Casimir inequalities for the spin-(1, ½) Heisenberg ladder with second-neighbour leg bonds

Each cell n ∈ ℤ has spins aₙ and bₙ of lengths 1 and ½ (ħ = 1), and

H = Σₙ [2 (aₙ·aₙ₊₁ + bₙ·bₙ₊₁ + aₙ·aₙ₊₂ + bₙ·bₙ₊₂) + aₙ·bₙ].

Bound the ground-state energy per cell, e, in exact rationals by adding angular momenta.

Bounds and percentage ranges are rounded outwards (lower ends down, upper ends up), but a fraction's decimal after ≈ is rounded to the nearest. The gap and percentages come from the printed bounds.

Averaged over n, let x = ⟨aₙ·aₙ₊₁⟩, y = ⟨bₙ·bₙ₊₁⟩, z = ⟨aₙ·bₙ⟩, u = ⟨aₙ·aₙ₊₂⟩ and v = ⟨bₙ·bₙ₊₂⟩, so that e = 2x + 2y + z + 2u + 2v. A block here is two groups of spins, with one coupling inside each and one between them. The pairs in a group of total length A add up to [A(A + 1) − Σs(s + 1)]/2, and groups of lengths A ≥ B have a scalar product in [−B(A + 1), AB]. A block's lowest level, averaged over its images under the lattice's symmetries, is a linear inequality on the means, and a linear program combines these.

Single bonds give x ≥ −2, y ≥ −3/4, z ≥ −1, u ≥ −2 and v ≥ −3/4, so e ≥ −4 − 3/2 − 1 − 4 − 3/2 = −12.

Blocks of three spins:
- With a₁ + a₃ of length 0, 1 or 2, a₂·(a₁ + a₃) + 2 a₁·a₃ is at least 0 − 4 = −4, −2 − 2 = −4 or −3 + 2 = −1, so x + u ≥ −2 (the last optimum had −4).
- (b₁ + b₂ + b₃)² ≥ 3/4 (spin ½ or more) puts its three pairs' sum at or above (3/4 − 3×3/4)/2, so 2y + v ≥ −3/4 (was −9/4).
- b₃·(b₁ + a₃) ≥ −½×(3/2 + 1), so z + v ≥ −5/4 (was −7/4).
Then e = 2(x + u) + (2y + v) + (z + v) ≥ −4 − 3/4 − 5/4 = −6. An optimal point is x = −1, y = −1/4, z = −1, u = −1, v = −1/4.

Blocks of four spins:
- With a₂ + a₃ of length 0, 1 or 2, 2 (a₁ + a₄)·(a₂ + a₃) + 3 a₂·a₃ is at least 0 − 6 = −6, −6 − 3 = −9 or −12 + 3 = −9, so 7x + 4u ≥ −9 (was −11).
- a₃·(a₁ + b₃ + a₅) ≥ −1×(5/2 + 1), so z + 2u ≥ −7/2.
- b₃·(b₁ + a₃ + b₅) ≥ −½×(2 + 1), so z + 2v ≥ −3/2.
Then e = (2/7)(7x + 4u) + (2y + v) + (3/7)(z + 2u) + (1/7)(z + v) + (3/7)(z + 2v) ≥ −18/7 − 3/4 − 3/2 − 5/28 − 9/14 = −79/14 ≈ −5.6429. An optimal point is x = −4/7, y = −1/4, z = −1, u = −5/4, v = −1/4. Such blocks of five or six gain nothing in x, y, z, u and v alone.

Bring in the uncoupled p = ⟨aₙ·aₙ₊₃⟩ and q = ⟨aₙ·aₙ₊₄⟩, which must cancel in the end:
- With a₁ + a₂ + a₄ + a₅ of length 0, 1, 2, 3 or 4, 3 a₃·(a₁ + a₂ + a₄ + a₅) + a₁·a₂ + a₁·a₄ + a₁·a₅ + a₂·a₄ + a₂·a₅ + a₄·a₅ is at least −4, −9, −10, −10 or −9, so 8x + 7u + 2p + q ≥ −10.
- With a₁ + a₂ of length 0, 1 or 2, −2 a₅·(a₁ + a₂) + a₁·a₂ is at least 0 − 2 = −2, −2 − 1 = −3 or −4 + 1 = −3, so x − 2p − 2q ≥ −3.
- a₁·a₄ ≤ 1×1, so p ≤ 1.
Then e = (4/17)(8x + 7u + 2p + q) + (2/17)(x − 2p − 2q) + (2y + v) + (3/17)(z + 2u) + (11/17)(z + v) + (3/17)(z + 2v) − (4/17)p ≥ −40/17 − 6/17 − 3/4 − 21/34 − 55/68 − 9/34 − 4/17 = −183/34 ≈ −5.3824. An optimal point is x = −15/34, y = −1/4, z = −1, u = −5/4, v = −1/4, p = 1, q = 19/68.

Bring in the uncoupled r = ⟨aₙ·bₙ₊₁ + bₙ·aₙ₊₁⟩/2 and t = ⟨aₙ·bₙ₊₂ + bₙ·aₙ₊₂⟩/2, which must cancel in the end:
- With a₁ + a₂ + b₃ + a₄ + a₅ of length ½, 3/2, 5/2, 7/2 or 9/2, 7 a₃·(a₁ + a₂ + b₃ + a₄ + a₅) + 2 (a₁·a₂ + a₁·b₃ + a₁·a₄ + a₁·a₅ + a₂·b₃ + a₂·a₄ + a₂·a₅ + b₃·a₄ + b₃·a₅ + a₄·a₅) is at least −15, −45/2, −49/2, −49/2 or −45/2, so 18x + 7z + 16u + 4p + 2q + 4r + 4t ≥ −49/2.
- With a₁ + a₅ of length 0, 1 or 2, 2 a₃·(a₁ + a₅) + a₁·a₅ is at least 0 − 2 = −2, −4 − 1 = −5 or −6 + 1 = −5, so 4u + q ≥ −5.
- b₃·(b₁ + b₅) ≥ −½×(1 + 1), so v ≥ −1/2.
- With b₁ + b₃ of length 0 or 1, −a₂·(b₁ + b₃) + b₁·b₃ is at least 0 − 3/4 = −3/4 or −1 + 1/4 = −3/4, so v − 2r ≥ −3/4.
- With a₁ + b₂ of length ½ or 3/2, −3 a₄·(a₁ + b₂) + 2 a₁·b₂ is at least −3/2 − 2 = −7/2 or −9/2 + 1 = −7/2, so −3p + 2r − 3t ≥ −7/2.
- With a₁ + a₅ of length 0, 1 or 2, −4 b₃·(a₁ + a₅) + a₁·a₅ is at least 0 − 2 = −2, −2 − 1 = −3 or −4 + 1 = −3, so q − 8t ≥ −3.
Then e = (6/59)(18x + 7z + 16u + 4p + 2q + 4r + 4t) + (10/59)(x − 2p − 2q) + (2y + v) + (17/59)(z + 2v) + (11/118)(4u + q) + (35/177)v + (40/177)(v − 2r) + (4/177)(−3p + 2r − 3t) + (5/118)(q − 8t) ≥ −147/59 − 30/59 − 3/4 − 51/118 − 55/118 − 35/354 − 10/59 − 14/177 − 15/118 = −1209/236 ≈ −5.1229. An optimal point is x = −71/236, y = −1/8, z = −1/2, u = −327/236, v = −1/2, p = 381/472, q = 32/59, r = 1/8, t = 209/472.

All two-group blocks of up to six among nine consecutive spins (ordered a₁, b₁, a₂, …), with 13 unknowns, give e ≥ −4.9763 from 10 inequalities, a separate certificate that is not printed. The uncoupled p, q, r and t were picked with hindsight, by trying subsets of the means in this program's certificate.

From above, take products of blocks in which two groups at full length are coupled to their least total spin. The projection theorem gives the moments, and a bond between blocks has their product. Periods of 1, 2, 3 and 4 cells were searched.
- Single spins, repeated every four cells: point a₁, b₂, b₃, a₄ up and b₁, a₂, a₃, b₄ down. Then x = (−2×1 + 2×1)/4 = 0, y = (−2×1/4 + 2×1/4)/4 = 0, z = −1/2, u = −1 and v = −1/4, so e ≤ −3.
- Pairs: nothing lower was found.
- Up to four spins, repeated every four cells: couple a₁ + a₄ (spin 2) with a₂ + a₃ (spin 2) to a singlet, so that, for example, ⟨a₁·a₂⟩ = −3/2; couple b₁ + b₄ (spin 1) with b₂ + b₃ (spin 1) to a singlet, so that, for example, ⟨b₁·b₂⟩ = −1/2. Then x = (−2×3/2 + 1 + 0)/4 = −1/2, y = (−2×1/2 + 1/4 + 0)/4 = −3/16, z = 0, u = (−2×3/2 + 2×0)/4 = −3/4 and v = (−2×1/2 + 2×0)/4 = −1/4, so e ≤ −27/8 = −3.375.

Numerically, weighted clusters of 10 spins certify e ≥ −4.736 (0.9 s for the best cluster tried), and a matrix-product state of bond dimension 32 certifies e ≤ −4.225 (1 s). The gap between the rational bounds −4.9763 (from all two-group blocks) and −27/8 is 1.60, about 38% of |e| ≈ 4.225. By the numerical bounds, the rational lower bound's own error is 15 to 47% of that gap.

The matrix-product state has x = −0.254, y = −0.090, z = −0.552, u = −1.166, v = −0.327, p = 0.338, q = 0.528, r = 0.070 and t = 0.369 (uncertified). Its excess over −1209/236, which includes its own error, is the sum of each inequality's slack times its multiplier:

inequality | slack | multiplier | product
18x + 7z + 16u + 4p + 2q + 4r + 4t ≥ −49/2 | 1.572 | 6/59 | 0.160
x − 2p − 2q ≥ −3 | 1.014 | 10/59 | 0.172
2y + v ≥ −3/4 | 0.243 | 1 | 0.243
z + 2v ≥ −3/2 | 0.294 | 17/59 | 0.085
4u + q ≥ −5 | 0.864 | 11/118 | 0.081
v ≥ −1/2 | 0.173 | 35/177 | 0.034
v − 2r ≥ −3/4 | 0.283 | 40/177 | 0.064
−3p + 2r − 3t ≥ −7/2 | 1.519 | 4/177 | 0.034
q − 8t ≥ −3 | 0.576 | 5/118 | 0.024

These products, from the rounded means, add up to 0.897.

With coupling J on the x, y, u and v bonds, e = Jx + Jy + z + Ju + Jv. Leaving out the uncoupled pairs, the inequalities above give:

J | optimal x, y, z, u, v | e ≥
0 to 28/13 | −4/7, −1/4, −1, −5/4, −1/4 | −1 − (65/28)J
28/13 to 4 | −3/7, −1/8, −1/2, −3/2, −1/2 | −1/2 − (143/56)J